Hydrogen in a 120° wedge of a ball with a Robin wall: local-energy bounds

In atomic units, H = −½∇² − 1/r acts in the 3D continuum region r < 1.5, 0 < φ < 2π/3, with ∂ψ/∂r = ½ψ at r = 1.5 and ψ = 0 on the flat part of the boundary. The wave function is regular at r = 0. Bound E, the lowest level with the angular factor (sin θ)^(3/2) sin(3φ/2), from both sides. Levels are counted within that sector.

Bounds are rounded outwards (lower ones down, upper ones up). Gaps come from the printed numbers.

The angular factor is an eigenfunction of the angular Laplacian with eigenvalue −15/4. Put r = 1.5x and write the radial function as r^(3/2) f(x). On 0 < x < 1,
  Hf = [−2x f″ − 10f′ − 6f]/(9x).
The boundary condition is f′(1) = −(3/4)f(1). If f > 0 inside, E lies between the extremes of the local energy e = Hf/f (Barta). For e to stay finite, f needs f′(0) = −(3/5)f(0) (the cusp).

For f = a₀ + a₁x + a₂x² that means 3a₀ + 5a₁ = 0 and 3a₀ + 7a₁ + 11a₂ = 0, so f = 55 − 33x + 6x². Then e = (6 − 4x)/(55 − 33x + 6x²), which is least at x = 1 and greatest at x = 0, so 1/14 ≤ E ≤ 6/55.

Degree 3 allows:
  f = 125 − 75x + 15x² − x³,
  f′ = −75 + 30x − 3x²,
  f″ = 30 − 6x,
  9x·Hf = 90x − 48x² + 6x³,
  e = (30 − 16x + 2x²)/(375 − 225x + 45x² − 3x³).
Expand both polynomials in x^j(1 − x)^(3 − j):
j | numerator | denominator | ratio
0 | 30 | 375 | 0.08000
1 | 74 | 900 | 0.08222
2 | 60 | 720 | 0.08333
3 | 16 | 192 | 0.08333
The denominators are positive, so f has no other zero and e is a weighted mean of the ratios. Rows 0 and 2, rounded outwards, prove 0.08000 ≤ E ≤ 0.08334.

Degree 5 does better:
  f = 79485 − 47691x + 9445x² − 500x³ − 63x⁴ + 8x⁵,
  f′ = −47691 + 18890x − 1500x² − 252x³ + 40x⁴,
  f″ = 18890 − 3000x − 756x² + 160x³,
  9x·Hf = 59466x − 35670x² + 7032x³ − 342x⁴ − 48x⁵,
  e = (19822 − 11890x + 2344x² − 114x³ − 16x⁴)/(238455 − 143073x + 28335x² − 1500x³ − 189x⁴ + 24x⁵).
Expand both polynomials in x^j(1 − x)^(5 − j):
j | numerator | denominator | ratio
0 | 19822 | 238455 | 0.08312680
1 | 87220 | 1049202 | 0.08312985
2 | 153004 | 1840593 | 0.08312756
3 | 133798 | 1609617 | 0.08312412
4 | 58338 | 701799 | 0.08312637
5 | 10146 | 122052 | 0.08312850
Rows 3 and 1 prove 0.08312412 ≤ E ≤ 0.08312985. Subdivision sharpens that to 0.08312624 ≤ E ≤ 0.08312851, with e least near x = 0.68.

The next level in the sector is Δ ≈ 7.98 higher. Polynomials fitted to flatten e about a numerical solution's energy, checked exactly, give:
degree | lower | upper | gap/Δ | seconds
4 | 0.08307 | 0.08319 | 1.5e-5 | 0.006
6 | 0.083127160 | 0.083127202 | 5.3e-9 | 0.009

At E ≈ 0.08313 the eigenfunction's series begins 1 − 0.6x + 0.119x² − 0.00629x³ − 8.00e-4 x⁴ + 1.06e-4 x⁵, and f/79485 begins 1 − 0.6x + 0.119x² − 0.00629x³ − 7.93e-4 x⁴ + 1.01e-4 x⁵. The printed f of degree 5 has ⟨r⟩ ≈ 1.249, against 1.249 for the eigenfunction (both uncertified). Its bounds are 2.8e-7 Δ apart, while its mean energy agrees with E to 1e-8 Δ.

Local-energy bounds on the same level with ∂ψ/∂r = −σψ at r = 1.5:
σ | lower | upper
0 | 0.8030 | 0.8031
0.7 | 1.5809 | 1.5810
7 | 3.7912 | 3.7913
∞ (ψ = 0) | 4.7001 | 4.7002